Closed-form bounds for a 16-site piece of the square lattice in the Hubbard model

The sites, with one orbital each, lie on a square grid:

 1   2   3   4
 5   6   7   8   9
    10  11      12
        13  14  15
            16

The 20 nearest-neighbour bonds are 1–2–3–4, 5–6–7–8–9, 10–11, 13–14–15, 1–5, 2–6, 3–7, 4–8, 6–10, 7–11, 9–12, 11–13, 12–15 and 14–16. The Hamiltonian is H = −t Σ hᵢⱼ + U Σ nᵢ↑nᵢ↓, where hᵢⱼ = Σσ (c†ᵢσ cⱼσ + h.c.) hops along a bond. Here t = 1 and U = 8, so energies are in units of t.

We bracket E₀, the lowest energy of this finite lattice model with 16 electrons, from the bond graph and its spectrum. Working figures are rounded, while bounds come from interval arithmetic.

Bounds are rounded outwards (lower ones down, upper ones up), and working figures to the nearest. Gaps and percentages come from the printed bounds, and a percentage after “at least” is rounded down.

The graph is bipartite, with the nine sites 2, 4, 5, 7, 9, 10, 13, 15 and 16 on one sublattice and seven on the other, so by Lieb's theorem the ground state has spin 1. Its adjacency matrix A has two zero eigenvalues, and the others are ±x, where y = x² solves y⁷ − 20y⁶ + 147y⁵ − 512y⁴ + 882y³ − 696y² + 199y − 17 = 0. So x = 2.9014, 2.0149, 1.8206, 1.5428, 1.1717, 0.5498 and 0.3898. Dropping the repulsion gives E₀ ≥ −2Σx ≥ −20.783.

Langer and Mattis's bound splits H − 32 by spin, into two copies of Tσ + 2Σsᵢ(nᵢσ − ½), where Tσ is one spin's hopping and sᵢ = 2nᵢ,−σ − 1 = ±1 is conserved. With s the diagonal matrix of those signs, each is at least −½tr√(A² + 4 − 2(As + sA)). Changing sign on one sublattice reverses only the last term, so by concavity it can be dropped:
E₀ ≥ 32 − tr√(A² + 4) ≈ 32 − 2(3.5239 + 2.8390 + 2.7045 + 2.5259 + 2.3179 + 2.0742 + 2.0376) − 2×2 = −8.0460, and the certified bound is E₀ ≥ −8.047.

Counting closed walks avoids the eigenvalues. From tr A² = 40, Jensen's inequality gives E₀ ≥ 32 − 16√(5/2 + 4) ≥ −8.793. The graph has 20 bonds, 35 two-bond paths, 62 three-bond paths, 13 three-armed stars, four 4-cycles, 18 tailed 4-cycles and three 6-cycles, so tr A⁴ = 2×20 + 4×35 + 8×4 = 212 and tr A⁶ = 2×20 + 12×35 + 6×62 + 12×13 + 48×4 + 12×18 + 12×3 = 1432. The Gauss rule with these moments of y = x² has nodes at the roots of 112y² − 902y + 771, 0.97210 and 7.08147, with weights 11.99855 and 4.00145. It can only overestimate √(y + 4), whose fourth derivative is negative, so E₀ ≥ −8.075, which recovers 96% of the 0.746 that Jensen lost.

For upper bounds, let the two spins fill the negative levels of −A with opposite staggered potentials ±Δ. At Δ = 3.7, with ω = √(x² + Δ²), each eigenvalue ±x contributes −x²/ω to the hopping energy and Δ/ω to the total staggered moment.

x | eigenvalues | ω | x²/ω | Δ/ω
2.9014 | 2 | 4.7019 | 1.7904 | 0.7869
2.0149 | 2 | 4.2131 | 0.9636 | 0.8782
1.8206 | 2 | 4.1237 | 0.8038 | 0.8973
1.5428 | 2 | 4.0088 | 0.5938 | 0.9230
1.1717 | 2 | 3.8811 | 0.3537 | 0.9533
0.5498 | 2 | 3.7406 | 0.0808 | 0.9891
0.3898 | 2 | 3.7205 | 0.0408 | 0.9945
0.0000 | 2 | 3.7000 | 0.0000 | 1.0000

The hopping energy is −9.2538, and the moment per site is m = 0.92779. Each site's double occupancy is (1 − mᵢ²)/4, and uneven moments only lower the total, so this spin-density wave's repulsion is at most 32(1 − m²) ≈ 4.4546, and E₀ ≤ −4.799. A self-consistent unrestricted determinant reaches −4.812, with |n↑ − n↓| = 0.97 (16), 0.94 (1, 4, 5, 9, 10, 12, 13, 15), 0.92 (2, 3), 0.91 (8, 11, 14) and 0.89 (6, 7) on the sites in brackets.

A product of singlets puts the two-electron ground state on 1–5, 3–7, 6–10, 8–9, 11–13, 12–15 and 14–16 (4 − √20 = −0.4721 each), and leaves one electron on each of sites 2 and 4. The other 13 bonds average to zero, so E₀ ≤ −3.304.

With the unrestricted determinant, −8.047 ≤ E₀ ≤ −4.812, a gap of 67% of that state's binding energy from separate sites. A matrix-product state of bond dimension 200 reaches −5.918, so at least 34% of that gap is on the upper side. The ground state is also a trial state at any other U′, with energy E₀ + (U′ − 8)D, where D = Σ⟨nᵢ↑nᵢ↓⟩. Langer and Mattis's bound is −12.699 at U′ = 3.5 and −3.813 at U′ = 20, so (−3.813 + 5.918)/12 ≤ D ≤ (−5.918 + 12.699)/4.5. The mean double occupancy D/16 therefore lies between 0.010 and 0.095.